Density-matrix conditions for a seven-site cluster with nine bonds in the extended Hubbard model

The seven sites have one orbital each, and the nine bonds are 1–2–3–4–5, 6–7, 1–5, 2–5, 2–7 and 3–6. The Hamiltonian is H = −t Σ hᵢⱼ + U Σ nᵢ↑nᵢ↓ + V Σ (nᵢ − 1)(nⱼ − 1), where hᵢⱼ = Σσ (c†ᵢσ cⱼσ + h.c.) hops along a bond. Here t = 1, U = 8 and V = 1.5 on the bonds, so energies are in units of t.

We bound E₀, the lowest energy of this finite lattice model with seven electrons and any spin, by minimizing ⟨H⟩ under conditions that every two-electron density matrix obeys. The dual solutions are verified in interval arithmetic.

Bounds are rounded outwards (lower ones down, upper ones up, after a tiny safety margin that can shift even round values). Gaps, gains and their percentages come from the printed numbers.

The one-electron levels are −2.744, −1.270, −0.763, 0.377, 0.599, 1.374 and 2.426, so seven free electrons leave an open shell, with one in the orbital at 0.377. The best determinant found gives E₀ ≤ −2.322 and a Lanczos vector of spin 1/2 over 1225 determinants gives E₀ ≤ −2.916, a correlation energy of 0.594.

Averaged over spin rotations, the one- and two-electron density matrices have 665 distinct entries, which fix ⟨H⟩ and are tied by ⟨Σnᵢ⟩ = 7 and ⟨c†c(Σnᵢ − 7)⟩ = 0. Condition D asks for ⟨A†A⟩ ≥ 0 for every combination A of products cc, which gives blocks of 28 singlet and 21 triplet pairs. Alone, it lets all 21 electron pairs take the ground state of two electrons with the one-body terms divided by 6, after the products of charges are expanded. That energy is at least −1.8805 for a singlet and −1.8443 for a triplet, so E₀ ≥ 13.5 + 21×(−1.8805) = −25.9905. This puts 4.27 electrons in one orbital.

Q does the same for c†c†, and G for c†c less a constant, with 49 charge and 49 spin operators. T1 and T2 ask for ⟨A†A + AA†⟩ ≥ 0 with A made of ccc or of c†cc, in which three-electron terms cancel; T2 has 343 spin-½ and 147 spin-3/2 operators.

conditions | largest block | seconds | E₀ ≥ | gap/correlation energy
DQ | 28 | 0.2 | −13.501 | 1782%
DG | 49 | 0.5 | −3.574 | 111%
DQG | 49 | 0.6 | −3.492 | 97%
DQG + T1 | 112 | 1.1 | −3.211 | 50%
DQG + T2 terms within a bond | 61 | 0.6 | −3.481 | 95%
DQG + T2 terms on any two sites | 133 | 1.1 | −3.244 | 55%
DQG + T1 + T2 | 343 | 12 | −3.105 | 32%
DQG at Sᶻ = ½, without the spin average | 97 | 4.2 | −3.371 | 77%

The optima found violate the missing conditions by these lowest eigenvalues, for A with a unit vector of coefficients over distinct products of spin orbitals.

optimum | Q (singlet, triplet) | G (charge, spin) | T1 (spin ½, 3/2) | T2 (spin ½, 3/2)
D | −2.1, −2.1 | −7.2, −11 | −2.4, −2.4 | −11, −11
DQ | imposed | −1.8, −0.94 | −0.50, −0.50 | −1.8, −1.6
DG | −0.052, −0.020 | imposed | −0.10, −0.075 | −0.17, −0.11
DQG | imposed | imposed | −0.10, −0.067 | −0.14, −0.10
DQG + T1 | imposed | imposed | imposed | −0.026, −0.028

A most violated T2 operator at the DQG optimum has 2%, 57% and 41% of its weight on one, two and three sites. Of the 0.387 that T1 and T2 gain together, T1 alone brings 73% and T2 within bonds 3%. Taking one block out of DQG lowers its unrounded bound by 9.859 for G's charge block, 0.302 for G's spin block, 0.090 for D's singlets and 0.079 for Q's singlets, and by under 0.001 for D's triplets or Q's triplets. Some of the uncertified optimal moments compare with the trial state's as follows.

moment | DQ | DQG | all five | trial state
⟨n₁⟩ | 1.000 | 0.992 | 0.995 | 1.002
⟨n₂⟩ | 1.000 | 0.996 | 0.998 | 1.002
⟨n₃⟩ | 1.000 | 1.004 | 1.002 | 1.000
⟨n₄⟩ | 1.000 | 1.008 | 1.004 | 1.001
⟨n₅⟩ | 1.000 | 0.995 | 0.997 | 0.993
⟨n₁↑n₁↓⟩ | 0.000 | 0.043 | 0.040 | 0.034
⟨n₂↑n₂↓⟩ | 0.000 | 0.059 | 0.066 | 0.064
⟨n₃↑n₃↓⟩ | 0.000 | 0.060 | 0.060 | 0.055
⟨n₄↑n₄↓⟩ | 0.000 | 0.054 | 0.053 | 0.045
⟨n₅↑n₅↓⟩ | 0.000 | 0.053 | 0.057 | 0.056
⟨h₁₂⟩ | 0.000 | 0.681 | 0.581 | 0.369
⟨h₁₅⟩ | 0.000 | 0.719 | 0.622 | 0.561
⟨h₂₃⟩ | 0.000 | 0.469 | 0.466 | 0.456
⟨h₂₅⟩ | 0.000 | 0.401 | 0.399 | 0.481
⟨h₂₇⟩ | 0.000 | 0.695 | 0.669 | 0.690
⟨S₁·S₂⟩ | 0.000 | −0.322 | −0.245 | −0.075
⟨S₁·S₅⟩ | 0.000 | −0.368 | −0.281 | −0.239
⟨S₂·S₃⟩ | 0.000 | −0.163 | −0.231 | −0.294
⟨S₂·S₅⟩ | 0.000 | −0.044 | −0.100 | −0.208
natural occupation 3 | 1.000 | 1.466 | 1.370 | 1.278
natural occupation 4 | 1.000 | 0.796 | 0.844 | 0.890
natural occupation 5 | 1.000 | 0.745 | 0.789 | 0.816

As the electron number N varies, the first three rungs give these lower bounds.

N | best determinant | trial spin | E₀ ≤ | DQ | DG | DQG | last gap/correlation energy
3 | −2.283 | 1/2 | −2.903 | −3.579 | −3.030 | −3.024 | 20%
4 | −4.088 | 1 | −4.923 | −7.000 | −5.317 | −5.309 | 46%
5 | −4.394 | 1/2 | −5.672 | −9.755 | −6.370 | −6.346 | 53%
6 | −3.845 | 0 | −5.009 | −12.027 | −5.940 | −5.899 | 76%
7 | −2.322 | 1/2 | −2.916 | −13.501 | −3.574 | −3.492 | 97%
8 | 4.310 | 0 | 3.431 | −4.149 | 1.325 | 2.325 | 126%
9 | 11.622 | 1/2 | 10.788 | 6.015 | 8.074 | 10.021 | 92%